18 free fermions in a floor plan of seven rectangles

· A · · ·
B C D E F
G · · · ·

The lettered columns are 2, 1, 1, 2 and 3 wide, and the rows, from the top, 2, 3 and 2 high. Spinless fermions fill the lowest 18 levels λₙ of the continuum −∇² in their union, which has hard walls. Bound each level and the total energy. Do these levels obey Pólya's conjecture?

Bounds are rounded outwards (lower ones down, upper ones up), and the levels' ratios to Pólya's bound are rounded down. Gaps and percentages come from the printed bounds.

With area 33, the Li–Yau bound on the sum is 2π×18²/33 ≥ 61.68. Cutting the region into rectangles, and freeing each side that isn't entirely wall, lowers every level. A rectangle's levels are π² times the sum of (half-waves/length)² along x and y:

piece | size | hard on | levels/π²
A | 1×2 | left, right, top | too high: 1 + (1/4)² = 17/16
B | 2×3 | left, top | (1/4)² + (1/6)² = 13/144; (1/4)² + (1/2)² = 5/16; (3/4)² + (1/6)² = 85/144; (1/4)² + (5/6)² = 109/144; (3/4)² + (1/2)² = 13/16; too high: (3/4)² + (5/6)² = 181/144
C | 1×3 | bottom | 0 + (1/6)² = 1/36; 0 + (1/2)² = 1/4; 0 + (5/6)² = 25/36; too high: 1 + (1/6)² = 37/36
DEF | 6×3 | right, bottom, top | (1/12)² + (1/3)² = 17/144; (1/4)² + (1/3)² = 25/144; (5/12)² + (1/3)² = 41/144; (1/12)² + (2/3)² = 65/144; (7/12)² + (1/3)² = 65/144; (1/4)² + (2/3)² = 73/144; (5/12)² + (2/3)² = 89/144; (3/4)² + (1/3)² = 97/144; (7/12)² + (2/3)² = 113/144; too high: (11/12)² + (1/3)² = 137/144
G | 2×2 | left, right, bottom | (1/2)² + (1/4)² = 5/16; (1/2)² + (3/4)² = 13/16; too high: 1 + (1/4)² = 17/16

Hard partitions raise every level:

piece | size | levels/π²
A | 1×2 | too high: 1 + (1/2)² = 5/4
BCDEF | 9×3 | (1/9)² + (1/3)² = 10/81; (2/9)² + (1/3)² = 13/81; (1/3)² + (1/3)² = 2/9; (4/9)² + (1/3)² = 25/81; (5/9)² + (1/3)² = 34/81; (1/9)² + (2/3)² = 37/81; (2/9)² + (2/3)² = 40/81; (1/3)² + (2/3)² = 5/9; (2/3)² + (1/3)² = 5/9; (4/9)² + (2/3)² = 52/81; (7/9)² + (1/3)² = 58/81; (5/9)² + (2/3)² = 61/81; (2/3)² + (2/3)² = 8/9; (8/9)² + (1/3)² = 73/81; (1/9)² + 1 = 82/81; (2/9)² + 1 = 85/81; (7/9)² + (2/3)² = 85/81; too high: (1/3)² + 1 = 10/9
G | 2×2 | (1/2)² + (1/2)² = 1/2; too high: (1/2)² + 1 = 5/4

Crouzeix–Raviart levels μₙ on triangles of diameter at most h give 1/λₙ ≤ 1/μₙ + (0.1893h)² (Liu). This proves λ₂₀ ≥ 10.5, which lets the Lehmann–Goerisch method turn 19 piecewise polynomial Ritz functions into lower bounds. Level by level, there are four lower bounds and two upper ones:

n | ≥ cut | ≥ enclosing 9×7 box | ≥ Liu | ≥ Lehmann | ≤ Ritz | ≤ partitioned
1 | 0.27 | 0.32 | 1.17 | 1.1789 | 1.1790 | 1.22
2 | 0.89 | 0.68 | 1.49 | 1.5048 | 1.5049 | 1.59
3 | 1.16 | 0.92 | 2.07 | 2.0892 | 2.0893 | 2.20
4 | 1.71 | 1.29 | 2.81 | 2.8407 | 2.8408 | 3.05
5 | 2.46 | 1.29 | 3.41 | 3.4511 | 3.4512 | 4.15
6 | 2.81 | 1.90 | 4.13 | 4.1762 | 4.1763 | 4.51
7 | 3.08 | 1.93 | 4.38 | 4.4332 | 4.4333 | 4.88
8 | 3.08 | 2.15 | 4.72 | 4.7690 | 4.7691 | 4.94
9 | 4.45 | 2.30 | 5.30 | 5.3629 | 5.3630 | 5.49
10 | 4.45 | 2.75 | 5.38 | 5.4513 | 5.4514 | 5.49
11 | 5.00 | 2.90 | 5.97 | 6.0593 | 6.0595 | 6.34
12 | 5.82 | 3.24 | 6.84 | 6.9507 | 6.9509 | 7.07
13 | 6.09 | 3.34 | 6.95 | 7.0599 | 7.0601 | 7.44
14 | 6.64 | 3.71 | 8.00 | 8.1477 | 8.1481 | 8.78
15 | 6.85 | 3.76 | 8.57 | 8.7424 | 8.7429 | 8.90
16 | 7.47 | 3.85 | 8.73 | 8.8927 | 8.8933 | 10.00
17 | 7.74 | 4.31 | 9.04 | 9.2870 | 9.2905 | 10.36
18 | 8.01 | 4.58 | 9.82 | 10.0336 | 10.0412 | 10.36

Below, bracketing sums the cut and partitioned columns, and the finer Liu row and the last row sum theirs. The other rows are separate runs. Rows with a polynomial degree use Lehmann–Goerisch and Ritz, on meshes that are plain or graded towards the re-entrant corners. Liu's totals are compared with the last upper bound.

method | size | total ≥ | total ≤ | gap/upper | time
bracketing | 5 and 3 pieces | 77 | 107 | 28% | –
Liu, h = 0.79 | 416 edges | 81.27 | – | 19% | 40 ms
Liu, h = 0.20 | 6992 edges | 98.78 | – | 1.7% | 0.8 s
degree 2 | 121 functions | no bound, as Ritz value 19 is 11.99 | 108.0 | – | 7 ms
degree 3 | 292 functions | 91.4 | 101.2 | 9.7% | 20 ms
degree 3, graded | 634 functions | 93.9 | 100.9 | 6.9% | 40 ms
degree 5, graded | 2796 functions | 100.430 | 100.445 | 0.015% | 0.2 s

Pólya's λₙ ≥ 4πn/33 holds for all 18: in order, the levels are at least 3.09, 1.97, 1.82, 1.86, 1.81, 1.82, 1.66, 1.56, 1.56, 1.43, 1.44, 1.52, 1.42, 1.52, 1.53, 1.45, 1.43, 1.46 times as high. Summed, it would give 65.11, or 65% of the last upper bound.